Lower bounds from spin-reflection positivity for a 16-site piece of the square lattice in the attractive Hubbard model

The sites, with one orbital each, lie on a square grid:

     1   2
     3   4       5   6
 7   8   9  10  11  12
    13  14
    15  16

The 20 nearest-neighbour bonds are 1–2, 3–4, 5–6, 7–8–9–10–11–12, 13–14, 15–16, 1–3, 2–4, 3–8, 4–9, 5–11, 6–12, 8–13, 9–14, 13–15 and 14–16. The Hamiltonian is H = −t Σ hᵢⱼ + U Σ nᵢ↑nᵢ↓, where hᵢⱼ = Σσ (c†ᵢσ cⱼσ + h.c.) hops along a bond. Here t = 1 and U = −4, so energies are in units of t.

E(N) is the lowest energy of this finite lattice model with N electrons. We certify E(4) and its even neighbours.

Bounds are rounded outwards (lower ones down, upper ones up), unless marked ≈. Differences and percentages come from the printed numbers, and errors marked < are rounded up.

Every multiplet of 4 electrons has a state with two of each spin. Its amplitudes form a 120×120 matrix W, indexed by the up and down occupations a and b. H acts as L(W) = TW + WT + D∘W, where T is the one-body operator for two spinless fermions, ∘ multiplies entries and D(a, b) = −4a·b. So D is minus a Gram matrix.

Replacing a Hermitian W by |W| can't raise that term and changes no other, so some lowest state has W₀ ⪰ 0 (Lieb). If W ≻ 0 and L(W) ⪰ eW, then E(4) tr(W₀W) = tr(W₀L(W)) ≥ e tr(W₀W). This matrix form of Barta's bound needs only 120×120 factorizations for 14,400 amplitudes. The one-electron levels are ±2.876, ±2.148, ±2, ±1.267, ±1.147, ±0.446 and 0 (four times). W = 1 has L(W) = 2T − 8, so the lowest two give e ≈ 2×(−5.024) − 8 = −18.048. The best determinant found gives −11.85772 and a converged Lanczos vector −12.84960. Errors below are measured from the latter, as shares of the correlation energy between the two, 0.99188.

The matrix exp(−βT) is a number-projected BCS state, and multiplying its entries by exp(−gD), a Gutzwiller factor, keeps it positive. With tr W² = 1 and δ = 10⁻⁷ added to the diagonal, the largest e and the Rayleigh quotient bracket E(4) (a dash is below −100):

β | g = 0 | g = 0.05 | g = 0.1 | g = 0.2 | g = 0.3
0.3 | [−14.4, −11.6] | [−14.8, −11.2] | [−15.1, −10.9] | [−15.8, −10.1] | [−16.4, −9.5]
0.5 | [−31, −12.22] | [−13.67, −12.15] | [−14.1, −11.91] | [−14.8, −11.1] | [−15.6, −10.3]
0.7 | [−81, −12.27] | [−20.8, −12.45] | [−13.43, −12.41] | [−14.2, −11.8] | [−14.9, −10.9]
1.5 | [–, −11.7] | [−36, −12.24] | [−19.5, −12.55] | [−14.2, −12.60] | [−14.0, −11.98]
3 | [–, −11.5] | [−44, −11.95] | [−27, −12.31] | [−19.0, −12.58] | [−16.9, −12.17]
10 | [–, −11.4] | [−67, −11.89] | [−73, −12.25] | [–, −12.55] | [–, −12.20]

The best lower bound here, at β = 0.7 and g = 0.1, errs by 59%, and the best upper bound, at β = 1.5 and g = 0.2, by 25%. Lanczos vectors grown from W = 1 needn't be positive, so δ is tuned for their lower bounds.

steps | least eigenvalue of W | δ | E(4) ≥ | error | E(4) ≤ | error
4 | −0.01 | 0.1 | −14.24 | 140% | −12.292 | 56%
8 | −0.01 | 0.03 | −14.00 | 116% | −12.773 | 7.7%
12 | −5×10⁻⁴ | 0.01 | −13.89 | 105% | −12.810 | 4.0%
16 | −0.008 | 0.03 | −14.14 | 130% | −12.832 | 1.8%
24 | 10⁻⁴ | 3×10⁻⁴ | −12.97 | 12% | −12.84958 | 0.0020%
32 | 9×10⁻⁵ | 10⁻⁵ | −12.8557 | 0.61% | −12.84960 | <0.002%

After 77 Lanczos steps, W's eigenvalues begin 0.829, 0.260, 0.207, 0.206 and 0.203. With δ = 10⁻⁷ it proves −12.84963 ≤ E(4) ≤ −12.84960, in 0.04 s. Other sectors go the same way.

N | size of W | free electrons | E(N) ≥ | E(N) ≤ | E(N) − E(N − 2)
2 | 16 | −5.752 | −6.8548 | −6.8546 | –
4 | 120 | −10.048 | −12.8497 | −12.8496 | [−5.9951, −5.9948]
6 | 560 | −14.048 | −18.7034 | −18.7033 | [−5.8538, −5.8536]

So at N = 4 the next pair costs 0.1410 to 0.1415 more than the last, against 0.296 for free electrons.